Ising triangular-lattice fragment of six spins with a mode that stretches one bond and shortens another

With Pauli matrices X, Y, Z, and no cut-off on the quanta, whose energy is the unit,
H = h + a†a + gV(a + a†), g = 0.4,
h = 0.5(X₁ + X₂ + X₃ + X₄ + X₅ + X₆) − 0.5(Z₁Z₂ + Z₁Z₃ + Z₂Z₃ + Z₃Z₄ + Z₄Z₅ + Z₄Z₆ + Z₅Z₆),
V = −Z₂Z₃ + Z₄Z₆.
Enclose the lowest energy E.

Bounds are rounded outwards (lower ones down, upper ones up). Gaps come from the printed numbers.

h has the lowest level −4.2368. With |A|² = A†A, dropping |a + gV|² leaves h − 0.16V² ≥ −4.405, where
V² = 2 − 2Z₂Z₃Z₄Z₆.
The bound ignores the commutators
C = [h, V] = i(Y₂Z₃ + Z₂Y₃ − Y₄Z₆ − Z₄Y₆),
D = [V, C] = −2(X₂ + X₃ + X₄ + X₆),
C†C = 4 + 2(X₂X₃ + X₄X₆) − 2(Y₂Z₃Y₄Z₆ + Y₂Z₃Z₄Y₆ + Z₂Y₃Y₄Z₆ + Z₂Y₃Z₄Y₆).

Eigenstates have ⟨[H, Va]⟩ = ⟨(C − V)a − gV²⟩ = 0. Adding cg times this and its adjoint turns the square into |a + g(1 − c)V − gcC|², and leaves h − g²[(1 + c²)V² − c(1 − c)D + c²C†C]. Its lowest level, a lower bound on E for any c, is at least −4.345 at c = 0.1, −4.329 at 0.15, −4.323 at 0.2, −4.326 at 0.25 and −4.339 at 0.3 (near the best of eleven values tried, 30 ms in all). For c = 0.2 the operator is
h − 0.1664V² + 0.0256D − 0.0064C†C = −0.3584 + 0.5(X₁ + X₅) + 0.4488(X₂ + X₃ + X₄ + X₆) − 0.5(Z₁Z₂ + Z₁Z₃ + Z₂Z₃ + Z₃Z₄ + Z₄Z₅ + Z₄Z₆ + Z₅Z₆) − 0.0128(X₂X₃ + X₄X₆) + 0.0128(Y₂Z₃Y₄Z₆ + Y₂Z₃Z₄Y₆ + Z₂Y₃Y₄Z₆ + Z₂Y₃Z₄Y₆) + 0.3328Z₂Z₃Z₄Z₆.

The adiabatic bound works with the coordinate q = (a + a†)/2 instead. The zero-point energy of an oscillator of frequency κ gives a†a ≥ (1 − κ²)q² − (1 − κ)/2, and what is left can be minimized at each q. The lowest level of h + 0.8qV is concave in q, so it lies above its chords, and its slope is at most 1.6 in size. At q = 0, ±0.2, …, ±1 it is at least −4.237, −4.247, −4.276, −4.33, −4.415, −4.538. With κ = 0.7 the worst piece is −4.237 − 0.05q + 0.51q² − 0.15, at q ≈ 0.049, so E ≥ −4.389. A finer and wider grid gives −4.337 at κ = 0.8, and a coherent state at q = 0 gives E ≤ −4.236.

Ritz gives −4.2790 with 1 quantum, −4.28434 with 2 and −4.2850883 with 4. From below, E ≥ x if every 64×64 pivot Fₙ = h + n − x − (n + 1)g²VFₙ₊₁⁻¹V is positive, where a completed square shows Fₙ ≥ n/2 for large n. With that and Ritz at 15 quanta, E is in [−4.2850953, −4.2850952] (0.1 s). Relative to the shift from h's level (≈ 0.0483) the gaps are 248% (square), 78% (commutator) and 107% (adiabatic).

uncertified means | h | V² | D | C†C
lowest level at c = 0 | −4.20 | 1.29 | 5.06 | 5.61
at c = 0.2 | −4.22 | 1.16 | 4.77 | 5.54
Ritz state, with ⟨a†a⟩ ≈ 0.023 | −4.19 | 1.04 | 4.41 | 5.78

As g varies, with the lower bounds on the left:
g | square | commutator (c) | adiabatic (κ) | E | coherent state
0.1 | −4.246 | −4.242 (0.2) | −4.245 (0.985) | [−4.240, −4.239] | −4.236
0.2 | −4.273 | −4.255 (0.2) | −4.262 (0.95) | [−4.248, −4.247] | −4.236
0.3 | −4.323 | −4.281 (0.2) | −4.297 (0.88) | [−4.262, −4.261] | −4.236
0.4 | −4.405 | −4.323 (0.2) | −4.337 (0.8) | [−4.286, −4.285] | −4.236
0.6 | −4.735 | −4.512 (0.2) | −4.526 (0.45) | [−4.394, −4.393] | −4.236
0.8 | −5.437 | −5.108 (0.2) | −5.358 (0.1) | [−4.941, −4.940] | −4.883